Sums of squares for a spin-½ chain with XX, X and Z terms

Each site n ∈ ℤ has a spin ½, with Pauli matrices Xₙ, Yₙ, Zₙ, and

H = Σₙ [XₙXₙ₊₁ − 0.5 Xₙ − Zₙ].

Bound the ground-state energy per site, e, by writing H as a constant plus squares.

Bounds are rounded outwards (lower ones down, upper ones up), but values after ≈ are rounded to the nearest. Gaps come from the printed numbers.

Term by term, e ≥ −2.5. Anticommuting terms do better: (X₁X₂ − Z₁)² = 2, which leaves −0.5X₁, so e ≥ −√2 − 0.5 ≥ −1.915.

A square A†A has a nonnegative mean, and a Pauli string's lies in [−1, 1]. Write ≃ for equality once summed over translates.
A = 2 − 7X₁ − 10X₂ − 7iY₂ has A†A = 202 − 28X₁ − 40X₂ − 140Z₂ + 140X₁X₂ ≃ 202 − 68X₁ − 140Z₁ + 140X₁X₂.
The summand of H is then ≃ (1/140) A†A − 101/70 − (1/70) X₁, so e ≥ −101/70 − 1/70 = −51/35 ≈ −1.4571.

A better choice:
B = 3 − 11X₁ − 4iY₁ − 12X₂ − 7iY₂ + 2iY₃ has B†B = 343 − 66X₁ − 88Z₁ − 72X₂ − 168Z₂ + 264X₁X₂ + 56Y₁Y₂ − 28Y₂Y₃ − 16Y₁Y₃ ≃ 343 − 138X₁ − 256Z₁ + 264X₁X₂ + 28Y₁Y₂ − 16Y₁Y₃.
C = 1 − 5X₁ − 7X₂ − 6iY₂ + 3iY₃ − 2iY₄ has C†C = 124 − 10X₁ − 14X₂ − 84Z₂ + 70X₁X₂ − 36Y₂Y₃ − 12Y₃Y₄ + 24Y₂Y₄ ≃ 124 − 24X₁ − 84Z₁ + 70X₁X₂ − 48Y₁Y₂ + 24Y₁Y₃.
The summand of H is then ≃ 0.00328 B†B + 0.0019 C†C − 1.36064 − 0.00176 X₁ − 0.00072 Z₁ + 0.00108 X₁X₂ − 0.00064 Y₁Y₂ + 0.00688 Y₁Y₃, so e ≥ −1.37172, after subtracting the sizes of the leftover strings.

A better choice:
D = 12 − 3X₂ − 10Z₂ − 2Z₃ − 5iX₁Y₂ + 6X₂X₃ has D†D = 318 − 72X₂ − 240Z₂ − 36X₃ − 48Z₃ + 100X₁X₂ − 30X₁Z₂ + 144X₂X₃ + 12X₂Z₃ + 40Z₂Z₃ + 60X₁Z₂X₃ ≃ 318 − 108X₁ − 288Z₁ + 244X₁X₂ − 18X₁Z₂ + 40Z₁Z₂ + 60X₁Z₂X₃.
E = 5 − X₄ − 3Z₄ + iX₁Y₂ + 2iX₂Y₃ − 2iY₂X₃ + 3X₃X₄ + X₄X₅ has E†E = 54 − 6X₃ − 10X₄ − 30Z₄ − 2X₅ − 8Z₂Z₃ + 30X₃X₄ + 10X₄X₅ − 4X₁X₃ + 6X₃X₅ − 12X₂Z₃X₄ ≃ 54 − 18X₁ − 30Z₁ + 40X₁X₂ − 8Z₁Z₂ + 2X₁X₃ − 12X₁Z₂X₃.
F = 4 − X₃ − X₄ − 3Z₄ + iX₁Y₂ + 2iX₂Y₃ − 2iY₂X₃ + 3X₃X₄ has F†F = 45 − 14X₃ − 14X₄ − 24Z₄ + 4X₂Z₃ − 8Z₂Z₃ + 26X₃X₄ + 6X₃Z₄ − 4X₁X₃ − 12X₂Z₃X₄ ≃ 45 − 28X₁ − 24Z₁ + 26X₁X₂ + 10X₁Z₂ − 8Z₁Z₂ − 4X₁X₃ − 12X₁Z₂X₃.
The summand of H is then ≃ 0.00233 D†D + 0.0079 E†E + 0.0038 F†F − 1.33854 + 0.00024 X₁ − 0.00076 Z₁ + 0.01668 X₁X₂ + 0.00394 X₁Z₂ + 0.0004 Z₁Z₂ − 0.0006 X₁X₃ + 0.0006 X₁Z₂X₃, so e ≥ −1.36176, after subtracting the sizes of the leftover strings.

Matrix-product states of bond dimension χ give e ≤ −1.2907 (χ = 2), −1.2923 (χ = 4) and −1.2924 (χ = 8 to 32). From its unrounded means, the best has ⟨D†D⟩ = 6.81, ⟨E†E⟩ = 3.12 and ⟨F†F⟩ = 3.92. With their weights these contribute 0.0159 + 0.0246 + 0.0149 = 0.0554 to its excess of about 0.0694 over −1.36176, and the leftover strings the rest. The best product state found has −1.2630, which puts the correlation energy at about 0.0294. Gaps to −1.2924 below are fractions of that.

A semidefinite program finds the best squares built from all strings, of limited length, in a window of sites, with leftover terms of H bounded by their size:

most factors | most sites spanned | window | strings | e ≥ | gap | time
1 | 1 | 4 | 13 | −1.362 | 237% | 0.02 s
1 | 1 | 12 | 37 | −1.342 | 169% | 0.04 s
2 | 2 | 4 | 40 | −1.325 | 111% | 0.02 s
2 | 2 | 10 | 112 | −1.3022 | 33% | 0.3 s
2 | 3 | 6 | 100 | −1.306 | 46% | 0.2 s
3 | 3 | 4 | 112 | −1.325 | 111% | 0.1 s
3 | 3 | 6 | 208 | −1.306 | 46% | 3 s
2 | 3 | 10 | 184 | −1.2982 | 20% | 3 s

So −1.2982 ≤ e ≤ −1.2924. The lower bound comes from the row (2, 3, 10), by a separate certificate that is not printed. The row (2, 2, 10) falls from −1.3022 to −1.305 when the squares may not use Xₙ anywhere, −1.305 without Yₙ, −1.304 without XₙXₙ₊₁, −1.303 without XₙYₙ₊₁, −1.303 without YₙXₙ₊₁, −1.303 without Zₙ, −1.303 without the identity and −1.303 without ZₙXₙ₊₁. Other strings, which it uses no more than these, were not tested.

uncertified mean | best row's optimum | trial state
XₙXₙ₊₁ | −0.590 | −0.560
Xₙ | 0.076 | 0.081
Zₙ | 0.670 | 0.691
XₙZₙ₊₁ | 0.129 | 0.132
ZₙZₙ₊₁ | 0.585 | 0.615
XₙXₙ₊₂ | 0.504 | 0.449
XₙZₙ₊₁Xₙ₊₂ | 0.223 | 0.187